Two-electron density-matrix bounds for sextet MoF, (11e, 9o)

The bond length is set to 1.88 Å. H is the Coulomb Hamiltonian of 11 electrons in the 9 natural orbitals of a ⁶A₁ CASSCF/def2-TZVP (core potential on Mo) solution, with 6 inner orbitals (4 a₁, 1 b₁, 1 b₂) kept full. This finite model is defined by its integrals in double precision, and its lower bounds say nothing about the continuum.

Orbitals (C2v labels; main atomic weights; outer means beyond the valence shells):
1 (b₁), 2 (b₂): F 2pπ
3 (a₁): σ on F; F 2p 83%, Mo 4d 11%
4 (b₁), 5 (b₂): Mo 4dπ
6 (a₁), 7 (a₂): Mo 4dδ
8 (a₁): σ on Mo; Mo 5s 74%, Mo 4d 20%
9 (a₁): partly outer σ

The determinant Φ with occupations |222111110⟩ and unpaired spins up lies at −167.0714 hartree. E is H's lowest sextet eigenvalue, in millihartree (mEh) from there, and −E will be called the correlation energy. How closely does each positivity condition bound E, and what does it forbid?

Energy bounds are rounded outwards (lower ones down, upper ones up). The gaps and percentages that follow come from the printed numbers, and are rounded down where marked ≥.

⟨H⟩ is linear in the one- and two-electron density matrices (the moments), so its minimum under conditions that every state obeys is a lower bound, here certified in interval arithmetic. The minimizing moments are called the optimum. With annihilators a, occupations n = a†a and their total N, ⟨B†B⟩ ≥ 0 for any linear combination B of monomials aa (D), a†a† (Q) or a†a (G). For aaa (T1) or a†aa (T2), the three-electron terms cancel in ⟨B†B + BB†⟩ ≥ 0. T2′ is ⟨B†B + CC†⟩ ≥ 0, where C is of type a†aa and B adds single annihilators to it. The moments are averaged over the sextet (Ψ's below, too), and obey the sum rules ⟨S²⟩ = 35/4 and ⟨X(N − 11)⟩ = 0 for X = 1 or a†a. So the 11 electrons form 27/2 singlet and 83/2 triplet pairs, and the 7 holes 7/2 and 35/2. The 498 distinct moments fill blocks of these sizes.
operators | A₁ | A₂ | B₁ | B₂
D, Q, spin 0 | 17 | 8 | 10 | 10
D, Q, spin 1 | 8 | 8 | 10 | 10
G, spin 0 | 25 | 16 | 20 | 20
G, spin 1 | 25 | 16 | 20 | 20
T1, spin 1/2 | 64 | 56 | 60 | 60
T1, spin 3/2 | 16 | 24 | 22 | 22
T2, spin 1/2 | 196 | 169 | 182 | 182
T2, spin 3/2 | 80 | 80 | 82 | 82

H couples Φ by V = 197 mEh to a function with occupations |220111112⟩ that lies Δ = 2157 above it, so those two alone reach about Δ/2 − √(V² + Δ²/4) = −18. Full CI (192 ⁶A₁ functions) gives a state Ψ with the leading weights |222111110⟩ 0.9885, |220111112⟩ 0.0078, |121211111⟩ 0.0013, |211121111⟩ 0.0013, |221111111⟩ 0.0006 and occupations 1.998, 1.998, 1.981, 1.002, 1.002, 1.000, 1.000, 1.000, 0.019. Ψ proves E ≤ −23.8679 and is numerically exact, so a lower bound's gap to that is its own slack. Among cheaper upper bounds, CISD (67 functions) gives −23.40 and CISDT (161 functions) gives −23.8673, with excitations counted by orbital occupations.

In the ladder, Pauli caps each spin orbital at one electron. An eigenvalue is the least value of a condition's mean square over B with coefficients of norm 1, and the last column has those below −10⁻⁵ of the next two conditions, at each optimum.
conditions | E ≥ | gap | gap over −E | seconds | eigenvalues
D | −11147 | 11123.1321 | 46603% | 0.09 | Q −4.5, G −17
D+Pauli | −9501 | 9477.1321 | 39707% | 0.1 | Q −1.0, G −8.0
DQ | −353 | 329.1321 | 1379% | 0.2 | G −1.9, T1 −0.50
DG | −34.07 | 10.2021 | 43% | 0.3 | Q −0.10, T1 −0.096
DQG | −26.50 | 2.6321 | 11% | 0.4 | T1 −0.0062, T2 −0.0082
DQG+T1 | −24.561 | 0.6931 | 2.9% | 0.8 | T2 −0.00065, T2′ −0.00073
DQG+T2 | −24.070 | 0.2021 | 0.85% | 5.1 | T2′ −0.00016
DQG+T1+T2 | −24.070 | 0.2021 | 0.85% | 6.5 | T2′ −0.00016
DQG+T1+T2′ | −23.9219 | 0.0540 | 0.23% | 6.6 | –

D alone lets orbital 3 [σ on F] hold 4.34 electrons, and Pauli closes 15% of the D gap.

The D+Pauli optimum violates Q, for example on orbital 6 [Mo 4dδ]. For B = a†₆↑a†₆↓, B†B = (1−n₆↑)(1−n₆↓) = 1 − n₆↑ − n₆↓ + n₆↑n₆↓ has the rounded mean 0.000 in Ψ, but −1.000 in that optimum. In all, Q closes 97% of the D+Pauli gap. Imposing this inequality alone gives E ≥ −9482, or 0.2% of the gain from Q.

The DQ optimum violates G, for example on orbitals 1, 2 [F 2pπ] and 6, 7 [Mo 4dδ]. Take B₁ = a†₁↑a₆↑ and B₂ = a†₂↑a₇↑.
rounded mean of | Ψ | DQ
B₁†B₁ = (1−n₁↑)n₆↑ = n₆↑ − n₁↑n₆↑ | 0.000 | −0.056
B₂†B₂ = (1−n₂↑)n₇↑ = n₇↑ − n₂↑n₇↑ | 0.000 | −0.056
B₁†B₂ = a†₆↑a₁↑a†₂↑a₇↑ = −a†₂↑a†₆↑a₇↑a₁↑ | 0.000 | −0.375
The last column's −0.056 for B₁ is already impossible, and the cross term makes it worse. For B = B₁ + B₂, ⟨B†B⟩ = −0.056 − 0.056 − 2×0.375 = −0.862, against 0.000 in Ψ. In all, G closes 99.2% of the DQ gap. Imposing this 2×2 block alone gains next to nothing. All of G on these 4 orbitals gives E ≥ −344, or 2.8% of the gain from G.

The DG optimum violates Q, for example on orbitals 1 [F 2pπ] and 4 [Mo 4dπ]. Take B₁ = a†₄↑a†₄↓ and B₂ = a†₁↑a†₁↓.
rounded mean of | Ψ | DG
B₁†B₁ = (1−n₄↑)(1−n₄↓) = 1 − n₄↑ − n₄↓ + n₄↑n₄↓ | 0.000 | 0.001
B₂†B₂ = (1−n₁↑)(1−n₁↓) = 1 − n₁↑ − n₁↓ + n₁↑n₁↓ | 0.000 | −0.009
B₁†B₂ = a₄↓a₄↑a†₁↑a†₁↓ = a†₁↑a†₁↓a₄↓a₄↑ | 0.000 | −0.042
The last column's −0.009 for B₂ is already impossible, and the cross term makes it worse. For B = B₁ + B₂, ⟨B†B⟩ = 0.001 − 0.009 − 2×0.042 = −0.092, against 0.000 in Ψ. In all, Q closes 74% of the DG gap. Imposing this 2×2 block alone gives E ≥ −32.72, or 18% of the gain from Q. All of Q on these 2 orbitals gives E ≥ −32.49, or 21% of that gain.

The DQG optimum violates T1, for example on orbitals 4 [Mo 4dπ] and 9 [partly outer σ]. For B = a₉↑a₄↓a₄↑ (braces are anticommutators), {B†, B} = n₄↑n₄↓n₉↑ + (1−n₄↑)(1−n₄↓)(1−n₉↑) = 1 − n₄↑ − n₄↓ − n₉↑ + n₄↑n₄↓ + n₄↑n₉↑ + n₄↓n₉↑ has the mean 0.001 in Ψ, but −0.002 in that optimum. In all, T1 closes 74% of the DQG gap. Imposing this inequality alone gives E ≥ −26.48, or 1.0% of the gain from T1. All of T1 on these 2 orbitals gives E ≥ −26.48, or 1.0% of that gain.

The DQG optimum violates T2, for example on orbitals 3 [σ on F] and 4 [Mo 4dπ]. For B = a†₃↓a₄↓a₄↑, {B†, B} = (1−n₃↓)n₄↑n₄↓ + n₃↓(1−n₄↑)(1−n₄↓) = n₃↓ − n₃↓n₄↑ − n₃↓n₄↓ + n₄↑n₄↓ has the mean 0.001 in Ψ, but −0.002 in that optimum. In all, T2 closes 92% of the DQG gap. Imposing this inequality alone gives E ≥ −26.47, or 1.2% of the gain from T2. All of T2 on these 2 orbitals gives E ≥ −26.47, or 1.2% of that gain.

The DQG+T1 optimum violates T2, for example on orbitals 1 [F 2pπ], 3 [σ on F], 4 [Mo 4dπ] and 9 [partly outer σ]. Take B₁ = a†₃↓a₄↑a₁↓, B₂ = a†₃↓a₄↓a₁↑ and B₃ = a†₉↓a₄↓a₄↑.
rounded mean of | Ψ | DQG+T1
{B₁†, B₁} = n₁↓(1−n₃↓)n₄↑ + (1−n₁↓)n₃↓(1−n₄↑) = n₃↓ − n₁↓n₃↓ + n₁↓n₄↑ − n₃↓n₄↑ | 0.00481 | 0.00483
{B₂†, B₂} = n₁↑(1−n₃↓)n₄↓ + (1−n₁↑)n₃↓(1−n₄↓) | 0.00480 | 0.00465
{B₃†, B₃} = n₄↑n₄↓(1−n₉↓) + (1−n₄↑)(1−n₄↓)n₉↓ | 0.00083 | 0.00072
{B₁†, B₂} = [(1−n₃↓) + n₃↓]a†₁↓a†₄↑a₄↓a₁↑ = a†₁↓a†₄↑a₄↓a₁↑ | 0.00000 | 0.00001
{B₁†, B₃} = −[n₄↑ + (1−n₄↑)]a†₁↓a†₉↓a₄↓a₃↓ = −a†₁↓a†₉↓a₄↓a₃↓ | 0.00136 | 0.00155
{B₂†, B₃} = [n₄↓ + (1−n₄↓)]a†₁↑a†₉↓a₄↑a₃↓ = a†₁↑a†₉↓a₄↑a₃↓ | −0.00120 | −0.00127
For B = B₁ − B₂ − 3B₃, the last column gives ⟨B†B + BB†⟩ = 0.00483 + 0.00465 + 9×0.00072 − 2×0.00001 − 6×0.00155 − 6×0.00127 = −0.00098, against 0.00172 in Ψ. In all, T2 closes 71% of the DQG+T1 gap. Imposing this 3×3 block alone gives E ≥ −24.559, or 0.4% of the gain from T2. All of T2 on these 4 orbitals gives E ≥ −24.505, or 11% of that gain.

T2′ closes 73% of the DQG+T1+T2 gap. Its eigenvalue −0.00016 at that optimum belongs to B = 0.93 a₉↑ − 0.16 n₉↓a₉↑ − 0.12 n₃↓a₉↑ − 0.10 n₃↑a₉↑ + …

The optima's moments, here and above, are uncertified. In this selection, n with no arrow counts both spins, and S is an orbital's spin.
rounded mean of | Ψ | DQG+T1+T2′ | DQG+T1 | DQG | DQ
n₁, n₂ | 1.998 | 1.998 | 1.998 | 1.997 | 1.364
n₃ | 1.981 | 1.981 | 1.981 | 1.978 | 1.379
n₄, n₅ | 1.002 | 1.002 | 1.001 | 1.001 | 1.195
n₆, n₇ | 1.000 | 1.000 | 1.000 | 1.000 | 1.000
n₈ | 1.000 | 1.000 | 1.000 | 1.005 | 1.828
n₉ | 0.019 | 0.019 | 0.020 | 0.021 | 0.675
a†₉↑a†₉↓a₃↓a₃↑ | −0.088 | −0.088 | −0.088 | −0.091 | −0.077
a†₉↑a†₉↓a₁↓a₁↑ | −0.008 | −0.009 | −0.015 | −0.014 | −0.005
S₆·S₇ | 0.250 | 0.250 | 0.250 | 0.250 | 0.012
S₄·S₆ | 0.250 | 0.250 | 0.250 | 0.250 | 0.009

So −23.9219 ≤ E ≤ −23.8679. CISD provably holds at least 23.40/26.50 ≥ 88.3% of the correlation energy by DQG, and 23.40/23.9219 ≥ 97.8% by DQG+T1+T2′.